Matching powers in a factorization for a five-term power-law potential in three dimensions

(a) A particle in three dimensions has H = −∇² + V with V = 9r⁴/4 − 9r³/2 + 27r²/4 − 41r/4 − 3/r (ħ²/2m = 1). E₀ is its lowest energy. Choose the factorization so as to cancel as much of V as possible. Does it give E₀ exactly?
(b) As in (a), with V = 9r⁴/4 − 9r³/2 + 27r²/4 − 10r − 3/r.

Bounds are rounded outwards (lower ones down, upper ones up). Gaps and percentages come from the rounded numbers as printed.

(a) The ground state has no node, so work among radial states. Here ∇²ψ = ψ″ + 2ψ′/r, with weight r².

For real W(r), integrating ‖ψ′ + Wψ‖² by parts gives H = A†A + U, with A = d/dr + W and U = V + div W − W², where div W = W′ + 2W/r (it is enough to treat ψ that vanish near r = 0). As A†A ≥ 0, E₀ ≥ inf U, and a number lies under U if the difference can be written with no negative term. Take W = ar² + br + k, and cancel the coefficients in U of
  r⁴: 9/4 − a² = 0, take a = 3/2
  r³: −2ab − 9/2 = −3b − 9/2 = 0, so b = −3/2
  r²: −2ak − b² + 27/4 = 9/2 − 3k = 0, so k = 3/2

With W = 3r²/2 − 3r/2 + 3/2,
  div W = 6r − 9/2 + 3/r and W² = 9r⁴/4 − 9r³/2 + 27r²/4 − 9r/2 + 9/4
  U = r/4 − 27/4
  U + 27/4 = r/4 ≥ 0
so E₀ ≥ −27/4 = −6.75, though not with equality, as U isn't constant.

It pays to cancel less. For W = 22r²/15 − 43r/30 + 3/2,
  div W = 88r/15 − 43/10 + 3/r and W² = 484r⁴/225 − 946r³/225 + 5809r²/900 − 43r/10 + 9/4
  U = 89r⁴/900 − 133r³/450 + 133r²/450 − r/12 − 131/20
  U + 263/40 = (89/900)r²(r − 133/89)² + (5/72)(r − 3/5)² + 169r²/32040 ≥ 0
so E₀ ≥ −263/40 = −6.575.

Upper bound. The mean energy of any trial state is at least E₀. The state ψ = e^(−a²r²/2) has ⟨rⁿ⁺²⟩/⟨rⁿ⟩ = (n + 3)/(2a²) and ⟨r⟩ = 2/(√π·a), and kinetic energy 3a²/2. So ⟨H⟩ = 3a²/2 + 135/(16a⁴) − 18/(√π·a³) + 81/(8a²) − 41/(2√π·a) − 6a/√π, which has a minimum near a = 1.32, and a = 5/4 gives E₀ ≤ 75/32 + 432/125 − 1152/(125√π) + 162/25 − 82/(5√π) − 15/(2√π) < −6.403.

So −6.575 ≤ E₀ ≤ −6.403, a gap of 6.4% of the kinetic energy (2.70). Numerically (uncertified) E₀ ≈ −6.5353. On the same scale the lower bounds −6.750 and −6.575 miss it by 8.0% and 1.5%, and the upper by 4.9%.

(b) Take W = ar² + br + k, and cancel the coefficients in U of
  r⁴: 9/4 − a² = 0, take a = 3/2
  r³: −2ab − 9/2 = −3b − 9/2 = 0, so b = −3/2
  r²: −2ak − b² + 27/4 = 9/2 − 3k = 0, so k = 3/2

With W = 3r²/2 − 3r/2 + 3/2,
  div W = 6r − 9/2 + 3/r and W² = 9r⁴/4 − 9r³/2 + 27r²/4 − 9r/2 + 9/4
  U = r/2 − 27/4
  U + 27/4 = r/2 ≥ 0
so E₀ ≥ −27/4 = −6.75, though not with equality, as U isn't constant.

It pays to cancel less. For W = 29r²/20 − 7r/5 + 61/40,
  div W = 29r/5 − 21/5 + 61/(20r) and W² = 841r⁴/400 − 203r³/50 + 2553r²/400 − 427r/100 + 3721/1600
  U = 59r⁴/400 − 11r³/25 + 147r²/400 + 7r/100 − 10441/1600 + 1/(20r)
  r(U + 127/20) = 59r⁵/400 − 11r⁴/25 + 147r³/400 + 7r²/100 − 281r/1600 + 1/20 = (r − 1/2)²[(r − 3/2)²(59r/400 + 31/440) + (7/88)(r − 29/56)²] + (5/3584)(r − 19/10)² ≥ 0
so E₀ ≥ −127/20 = −6.35.

Upper bound. The state ψ = e^(−a²r²/2) has ⟨rⁿ⁺²⟩/⟨rⁿ⟩ = (n + 3)/(2a²) and ⟨r⟩ = 2/(√π·a), and kinetic energy 3a²/2. So ⟨H⟩ = 3a²/2 + 135/(16a⁴) − 18/(√π·a³) + 81/(8a²) − 20/(√π·a) − 6a/√π, which has a minimum near a = 1.33, and a = 4/3 gives E₀ ≤ 8/3 + 10935/4096 − 243/(32√π) + 729/128 − 15/√π − 8/√π < −6.229.

So −6.350 ≤ E₀ ≤ −6.229, a gap of 4.4% of the kinetic energy (2.76). Numerically (uncertified) E₀ ≈ −6.3230. On the same scale the lower bounds −6.750 and −6.350 miss it by 15% and 0.98%, and the upper by 3.4%.